The 4sσ level of CH⁶⁺ at R = 8 bohr

An electron in ℝ³ has H = −½Δ − 6/r_A − 1/r_B in atomic units, with A and B fixed 8 apart. In ξ = (r_A+r_B)/8 and η = (r_B−r_A)/8, 4sσ has axial angular momentum m = 0, 3 nodes in ξ and no node in η. We enclose the 4sσ eigenvalue E.

Bounds are rounded outwards (lower ones down, upper ones up). Gaps and percentages come from the printed numbers, unless stated otherwise.

At R = 0 the level is the 4s state of charge 7, at −49/32. At large R, 4sσ becomes A's n = 4 parabolic state with n₁ = 3, n₂ = 0, at −9/8. The multipole series −9/8 − 1/R + 3/R² − 26/(3R³) estimates −1.2201, without proof.

With E = −(1/32)p², 2r_Ar_B(H−E) splits into
X = −∂(ξ²−1)∂ + p²(ξ²−1) − 56ξ on ξ > 1 and Y = −∂(1−η²)∂ + p²(1−η²) − 40η on |η| < 1.
Let α be X's fourth eigenvalue, and β Y's lowest. Both grow with p, and they cancel at the p of 4sσ. So any p and λ with α ≥ λ ≥ −β prove E ≥ −(1/32)p², and the reverse inequalities prove the reverse.

For a lower bound take p = 6.25 and λ = 25.6, and put ν = 56/2p = 112/25 and x = 12.5(ξ−1). Expand in Laguerre functions, f = e^(−x/2) Σ cₖLₖ(x). X is the diagonal 25(k+1/2) − ν(ν−1) − 56, plus D†D with D = x d/dx + x/2 − 87/25. D†D is a sum of squares that link neighbouring k. Dropping the squares that reach k ≥ 5 can only lower X − 25.6. It leaves a diagonal tail ≥ 40.3 and this form, exact in the proof and rounded here:
−84.69c₀² − 59.69c₁² − 34.69c₂² − 9.690c₃² + 15.31c₄² + (3.48c₀ + c₁)² + (2.48c₁ + 2c₂)² + (1.48c₂ + 3c₃)² + (0.48c₃ + 4c₄)².
Gaussian elimination, here and below on the exact form, gives the pivots −72.6 (c₀), −52.4 (c₁), −28.0 (c₂), 0.243 (c₃), 16.2 (c₄). Each negative one counts an eigenvalue under λ, and with 3 negative pivots, α ≥ 25.6.

On series Σ (2l+1)uₗPₗ(η) of Legendre polynomials, Y + 25.6 has the form Σ [(2l+1)(l²+l−14.4)uₗ² + 40(l+1)(uₗ−uₗ₊₁)² + 39.0625(l+1)(l+2)(uₗ−uₗ₊₂)²/(2l+3)]. Dropping the squares that reach l ≥ 8 leaves a tail ≥ 57.6 and this symmetric 8×8 band matrix:
l | diagonal | to l+1 | to l+2 | pivot
0 | 51.64 | −40 | −26.04 | 51.6
1 | 129.7 | −80 | −46.88 | 98.7
2 | 251.0 | −120 | −66.96 | 136
3 | 396.9 | −160 | −86.81 | 168
4 | 583.9 | −200 | −106.5 | 202
5 | 824.6 | −240 | −126.2 | 258
6 | 985.3 | −280 | – | 273
7 | 1030 | – | – | 119
With no negative pivot, β ≥ −25.6 and E ≥ −(1/32)(6.25)² ≥ −1.221.

For an upper bound keep every square, but set the coefficients with k ≥ 5 or l ≥ 8 to zero, which can only raise α and β. At p = 6.22, λ = 25.3 and ν = 1400/311, X − 25.3 gives
−84.62c₀² − 59.74c₁² − 34.86c₂² − 9.983c₃² + 14.90c₄² + (3.502c₀ + c₁)² + (2.502c₁ + 2c₂)² + (1.502c₂ + 3c₃)² + (0.5016c₃ + 4c₄)² + (−0.4984c₄)²,
with pivots −72.4 (c₀), −52.3 (c₁), −28.1 (c₂), −0.00983 (c₃), 441 (c₄), so α < 25.3. Y + 25.3 gives Σ [(2l+1)(l²+l−14.7)uₗ² + 40(l+1)(uₗ−uₗ₊₁)² + 38.6884(l+1)(l+2)(uₗ−uₗ₊₂)²/(2l+3)], which is about −101 at (u₀, u₁, u₂, u₃, u₄, u₅, u₆, u₇) = (16, 14, 10, 7, 4, 2, 1, 0). So β < −25.3 and E < −1.209.

Keeping N Laguerre and L Legendre terms, and tuning p, gives these bounds on E. The spreads are the distances between the two bounds on α, and on β, at the true p.
N | L | α spread | β spread | lower | upper | gap/(−E) | time
0 | 0 | – | – | −1.80 | none | – | 7 ms
5 | 2 | 0.001 | 37 | −1.52 | −0.87 | 53% | 9 ms
5 | 4 | 0.001 | 12 | −1.39 | −1.14 | 21% | 9 ms
5 | 6 | 0.001 | 2 | −1.251 | −1.208 | 3.5% | 10 ms
5 | 8 | 0.001 | 0.1 | −1.2180 | −1.2155 | 0.21% | 10 ms
5 | 10 | 0.001 | 0.003 | −1.215996 | −1.215923 | 0.0060% | 10 ms
6 | 12 | 1×10⁻⁵ | 3×10⁻⁵ | −1.21593789 | −1.21593705 | 6.9×10⁻⁵% | 9 ms
8 | 14 | 8×10⁻⁹ | 2×10⁻⁷ | −1.2159371913 | −1.2159371876 | 3.0×10⁻⁷% | 10 ms
The first row, with no squares, solves 14p + 28/p − 784/p² = 96. With long cuts but one whole group of squares omitted, the bound is −1.41 without D†D (16% too low), −1.35 without p²(1−η²) (11% too low) and −1.276 without 40(1−η) (4.9% too low). The estimate −1.2201 was 0.34% too low.

Uncertified, the eigenfunctions of X and Y for 4sσ have ⟨ξ⟩ = 1.521, ⟨ξ²⟩ = 2.491, ⟨η⟩ = 0.932 and ⟨η²⟩ = 0.873. So ⟨1/r_A⟩ = (1/4)(1.521 + 0.932)/(2.491 − 0.873) = 0.379, ⟨1/r_B⟩ = (1/4)(1.521 − 0.932)/(2.491 − 0.873) = 0.0910. Their unrounded values give ⟨−½Δ⟩ = 1.15 and, by the virial theorem, dE/dR = 0.0083.

Going through the united atom's n = 4 shell, cuts that reach a gap of 0.01% before rounding give:
level | ξ, η nodes | p | N | L | E
4sσ | 3, 0 | 6.2 | 5 | 10 | [−1.2160, −1.2159]
4pσ | 2, 1 | 6.3 | 5 | 12 | [−1.2328, −1.2327]
4pπ | 2, 0 | 6.3 | 4 | 10 | [−1.2236, −1.2234]
4dσ | 1, 2 | 6.4 | 4 | 13 | [−1.2612, −1.2609]
4dπ | 1, 1 | 6.3 | 4 | 12 | [−1.2448, −1.2446]
4dδ | 1, 0 | 6.3 | 4 | 10 | [−1.2328, −1.2327]
4fσ | 0, 3 | 6.6 | 3 | 14 | [−1.3411, −1.3409]
4fπ | 0, 2 | 6.4 | 3 | 13 | [−1.2849, −1.2847]
4fδ | 0, 1 | 6.4 | 3 | 12 | [−1.2605, −1.2604]
4fφ | 0, 0 | 6.3 | 3 | 10 | [−1.2444, −1.2443]
This proves 4fσ < 4fπ < 4dσ < 4fδ < 4dπ < 4fφ < (4pσ, 4dδ, overlapping) < 4pπ < 4sσ.